Two strictly correlated electrons in a dome-shaped cloud with an exponential core

In continuous three-dimensional space, two electrons have a density ρ that is the sum of a part ∝ exp(−2r), holding 0.5, and a part ∝ (1 − r²/100) for r < 10, holding 1.5. Pairs at distance d repel with w = exp(−d/2)/d. V is the least mean repulsion of any plan, a joint distribution of the two positions with density ρ.

Bounds on the repulsion are rounded outwards (lower ones down, upper ones up). Gaps come from the printed numbers.

The distance is at most r₁ + r₂, with equality on opposite sides of the centre. Its mean is therefore at most ∫rρ = 0.5·1.5 + 1.5·6.25 = 10.125, and as w is falling and convex, V ≥ w(∫rρ) ≥ 0.000625. Convexity also makes it best to match small radii with large ones, since swapping partners brings two distances closer together whenever one pair has both larger radii. With N(r) the mean number within r, the optimal plan has N(r₁) = t and N(r₂) = 2 − t, for t uniform in (0, 1). The two radii meet at r = 5.46.

To bound its energy, cut t into K equal slices. Since w is convex, a pair's mean repulsion in a slice is at least w at its mean distance (Jensen), and at most the chord of w there, drawn across all distances that the positions' ranges allow (w at the least, if they are unbounded). For K = 5, with the chords from unrounded radii:
t | inner radius | outer radius | mean distance | repulsion ≥ | ≤
0 to 0.2 | 0 to 1.12 | 8.48 to ∞ | 0.7334 + 9.022 | 0.000780 | 0.001700
0.2 to 0.4 | 1.12 to 1.95 | 7.69 to 8.48 | 1.509 + 8.073 | 0.000866 | 0.000974
0.4 to 0.6 | 1.95 to 3.26 | 6.97 to 7.69 | 2.56 + 7.33 | 0.000719 | 0.000860
0.6 to 0.8 | 3.26 to 4.52 | 6.25 to 6.97 | 3.92 + 6.61 | 0.000490 | 0.000583
0.8 to 1 | 4.52 to 5.46 | 5.46 to 6.25 | 5.005 + 5.861 | 0.000402 | 0.000459

Averaging over the slices, with the last upper bound standing for V in gap/V:
K | V ≥ | V ≤ | gap/V | time
1 | 0.000625 | 0.011965 | 1735% | <0.01 s
2 | 0.000647 | 0.002316 | 255% | <0.01 s
5 | 0.0006514 | 0.0009152 | 40% | <0.01 s
20 | 0.0006534 | 0.0006759 | 3.4% | 0.03 s
100 | 0.00065359 | 0.00065525 | 0.25% | 0.2 s
500 | 0.000653597 | 0.000653746 | 0.023% | 0.7 s

The dual certificate is the Kantorovich potential u, with u′(r) = w′(r + f), where f is the partner's radius, and u(∞) = 0. Then u(r₁) + u(r₂) − w(d) is greatest on the plan, where it equals 0.004584, so V = ∫ρu − 0.004584. Uncertified values:
r | N(r) | f | w(r + f) | u(r) | u(f)
0.28 | 0.010 | 9.698 | 0.000683 | 0.004473 | 0.000794
0.55 | 0.050 | 9.29 | 0.000742 | 0.004358 | 0.000968
0.95 | 0.151 | 8.704 | 0.000830 | 0.004168 | 0.001246
1.5 | 0.301 | 8.064 | 0.000876 | 0.003881 | 0.001579
2.2 | 0.446 | 7.52 | 0.000797 | 0.003523 | 0.001858
3.3 | 0.606 | 6.95 | 0.000580 | 0.003069 | 0.002095
4.2 | 0.743 | 6.455985 | 0.000456 | 0.002795 | 0.002245
5 | 0.897 | 5.876 | 0.000400 | 0.002594 | 0.002390
5.7 | 1.059 | 5.20 | 0.000394 | 0.002431 | 0.002546
6.6 | 1.296 | 3.96 | 0.000482 | 0.002205 | 0.002861
7.7 | 1.603 | 1.932 | 0.000841 | 0.001769 | 0.003656
8.7 | 1.848 | 0.953 | 0.000830 | 0.001248 | 0.004166